Critical couplings of the well r³/(1 + r)⁸, from Birman–Schwinger traces

In the continuum in three dimensions, H = −∇² − g v(r) (ħ = 1, mass ½), with v(r) = r³/(1 + r)⁸. Bound states with ℓ = 0 appear at couplings g₁ < g₂ < …. Bound the first two from the sums Tₙ = Σⱼ gⱼ⁻ⁿ, then repeat for v multiplied by 1/(1 + r)² and for v multiplied by r/(1 + r).

Bounds are rounded outwards (lower ones down, upper ones up). Percentages come from the printed numbers.

At zero energy the reduced radial function obeys f″ = −g v f. Starting from f(∞) = 1, it is regular when the Jost function D(g), its value at r = 0, vanishes. With y = 1 + r and f = Σ(−g)ⁿfₙ, f₀ = 1, the step from v fₙ to fₙ₊₁ turns y^(−p) into y^(2−p)/((p − 1)(p − 2)). With D = Σ(−g)ⁿdₙ:

v f₀ = 1/y⁵ − 3/y⁶ + 3/y⁷ − 1/y⁸
f₁ = 1/(12y³) − 3/(20y⁴) + 1/(10y⁵) − 1/(42y⁶)
d₁ = 1/12 − 3/20 + 1/10 − 1/42 = 1/105 ≈ 0.009523810
v f₁ = 1/(12y⁸) − 2/(5y⁹) + 4/(5y¹⁰) − 6/(7y¹¹) + 73/(140y¹²) − 6/(35y¹³) + 1/(42y¹⁴)
f₂ = 1/(504y⁶) − 1/(140y⁷) + 1/(90y⁸) − 1/(105y⁹) + 73/(15400y¹⁰) − 1/(770y¹¹) + 1/(6552y¹²)
d₂ = 1/504 − 1/140 + 1/90 − 1/105 + 73/15400 − 1/770 + 1/6552 = 41/1801800 ≈ 0.00002275502
v f₂ = 1/(504y¹¹) − 11/(840y¹²) + 97/(2520y¹³) − 167/(2520y¹⁴) + 487/(6600y¹⁵) − 1093/(19800y¹⁶) + 3577/(128700y¹⁷) − 2731/(300300y¹⁸) + 211/(120120y¹⁹) − 1/(6552y²⁰)
f₃ = 1/(45360y⁹) − 1/(8400y¹⁰) + 97/(332640y¹¹) − 167/(393120y¹²) + 487/(1201200y¹³) − 1093/(4158000y¹⁴) + 3577/(30888000y¹⁵) − 2731/(81681600y¹⁶) + 211/(36756720y¹⁷) − 1/(2240784y¹⁸)
d₃ = 317/13094581500 ≈ 2.420849×10⁻⁸
d₄ ≈ 1.450401×10⁻¹¹, d₅ ≈ 5.565948×10⁻¹⁵

Decimals are shown rounded, and later steps use unrounded values. D is the determinant Π(1 − g/gⱼ) of a positive kernel, so T₁ = d₁, T₂ = d₁T₁ − 2d₂, and so on by Newton's identities:

T₂ = 1/11025 − 41/900900 = 19/420420 ≈ 0.00004519290
T₃ = 19/44144100 − 41/189189000 + 317/4364860500 = 1633/5703417720 ≈ 2.863196×10⁻⁷
T₄ ≈ 2.726853×10⁻⁹ − 1.028366×10⁻⁹ + 2.305570×10⁻¹⁰ − 5.801602×10⁻¹¹ ≈ 1.871028×10⁻⁹
T₅ ≈ 1.228786×10⁻¹¹

Positivity means Tₙ^(−1/n) < g₁ < Tₙ₋₁/Tₙ. By Bonferroni's inequalities, the first zero of D cut off at order n is a lower bound for odd n and an upper one for even n. A validated node count gives 152.09913 < g₁ < 152.09914, and brackets give each printed bound's relative error, from the middle of that interval.

n | Tₙ^(−1/n) | Tₙ₋₁/Tₙ | zero at order n
1 | 105 (31%) | none | 105 (31%)
2 | 148.7 (2.2%) | 211 (39%) | none
3 | 151.72 (0.25%) | 157.9 (3.8%) | 150.3 (1.2%)
4 | 152.047 (0.034%) | 153.03 (0.61%) | 152.21 (0.073%)
5 | 152.0914 (0.0051%) | 152.27 (0.11%) | 152.0947 (0.0029%)

Four traces also define a 2×2 Ritz problem, (T₁ − gT₂)(T₃ − gT₄) = (T₂ − gT₃)², or g² − 1892.595g + 265465.7 = 0. Its roots G₁ ≈ 152.564 and G₂ ≈ 1740.03 give g₁ ≤ 152.57, 2.0 times closer than T₃/T₄, and g₂ ≤ 1741. Taking G₂⁻⁴ ≈ 1.09×10⁻¹³ out of T₄ raises that trace's bound from 152.0477 to g₁ ≥ 152.0499, which removes 4.3% of its error. Taking G₁⁻² ≈ 0.000042963 out of T₂ gives g₂ ≥ 669, which is 16% below the node count's g₂ ≈ 799.00.

For v multiplied by 1/(1 + r)²:
v f₀ = 1/y⁷ − 3/y⁸ + 3/y⁹ − 1/y¹⁰
f₁ = 1/(30y⁵) − 1/(14y⁶) + 3/(56y⁷) − 1/(72y⁸)
d₁ = 1/30 − 1/14 + 3/56 − 1/72 = 1/630 ≈ 0.001587302
v f₁ = 1/(30y¹²) − 6/(35y¹³) + 103/(280y¹⁴) − 19/(45y¹⁵) + 23/(84y¹⁶) − 2/(21y¹⁷) + 1/(72y¹⁸)
f₂ = 1/(3300y¹⁰) − 1/(770y¹¹) + 103/(43680y¹²) − 19/(8190y¹³) + 23/(17640y¹⁴) − 1/(2520y¹⁵) + 1/(19584y¹⁶)
d₂ = 1/3300 − 1/770 + 103/43680 − 19/8190 + 23/17640 − 1/2520 + 1/19584 = 1979/3430627200 ≈ 5.768624×10⁻⁷
d₃ ≈ 9.078060×10⁻¹¹, d₄ ≈ 7.938238×10⁻¹⁵
T₂ = 1/396900 − 1979/1715313600 = 4217/3087564480 ≈ 1.365801×10⁻⁶
T₃ = 4217/1945165622400 − 1979/2161295136000 + 85741/314828658144000 ≈ 1.524626×10⁻⁹
T₄ ≈ 2.420041×10⁻¹² − 7.878796×10⁻¹³ + 1.440962×10⁻¹³ − 3.175295×10⁻¹⁴ ≈ 1.744505×10⁻¹²
Then g² − 11806.80g + 9535744 = 0, so 870.13 ≤ g₁ ≤ 872.1 and, from T₂, 4434 ≤ g₂ ≤ 10935.

For v multiplied by r/(1 + r):
v f₀ = 1/y⁵ − 4/y⁶ + 6/y⁷ − 4/y⁸ + 1/y⁹
f₁ = 1/(12y³) − 1/(5y⁴) + 1/(5y⁵) − 2/(21y⁶) + 1/(56y⁷)
d₁ = 1/12 − 1/5 + 1/5 − 2/21 + 1/56 = 1/168 ≈ 0.005952381
v f₁ = 1/(12y⁸) − 8/(15y⁹) + 3/(2y¹⁰) − 17/(7y¹¹) + 139/(56y¹²) − 23/(14y¹³) + 289/(420y¹⁴) − 1/(6y¹⁵) + 1/(56y¹⁶)
f₂ = 1/(504y⁶) − 1/(105y⁷) + 1/(48y⁸) − 17/(630y⁹) + 139/(6160y¹⁰) − 23/(1848y¹¹) + 289/(65520y¹²) − 1/(1092y¹³) + 1/(11760y¹⁴)
d₂ = 1/114660 ≈ 8.721437×10⁻⁶
d₃ = 683/120778257600, d₄ ≈ 2.058667×10⁻¹²
T₂ = 1/28224 − 1/57330 = 11/611520 ≈ 0.00001798796
T₃ = 11/102735360 − 1/19262880 + 683/40259419200 = 2581/35786150400 ≈ 7.212287×10⁻⁸
T₄ ≈ 4.293028×10⁻¹⁰ − 1.568809×10⁻¹⁰ + 3.366066×10⁻¹¹ − 8.234666×10⁻¹² ≈ 2.978479×10⁻¹⁰
Then g² − 3049.076g + 677930.4 = 0, so 240.717 ≤ g₁ ≤ 241.47 and, from T₂, 1093 ≤ g₂ ≤ 2808.

In these two cases node counts give g₁ ≈ 870.30 and 240.787, and g₂ ≈ 5209.4 and 1300.0, so g₂/g₁ goes from 5.25 to 5.99 and 5.40. Bargmann's 1/T₁ now falls short of g₁ by 28% and 30%, and T₂^(−1/2) by 1.7% and 2.1%.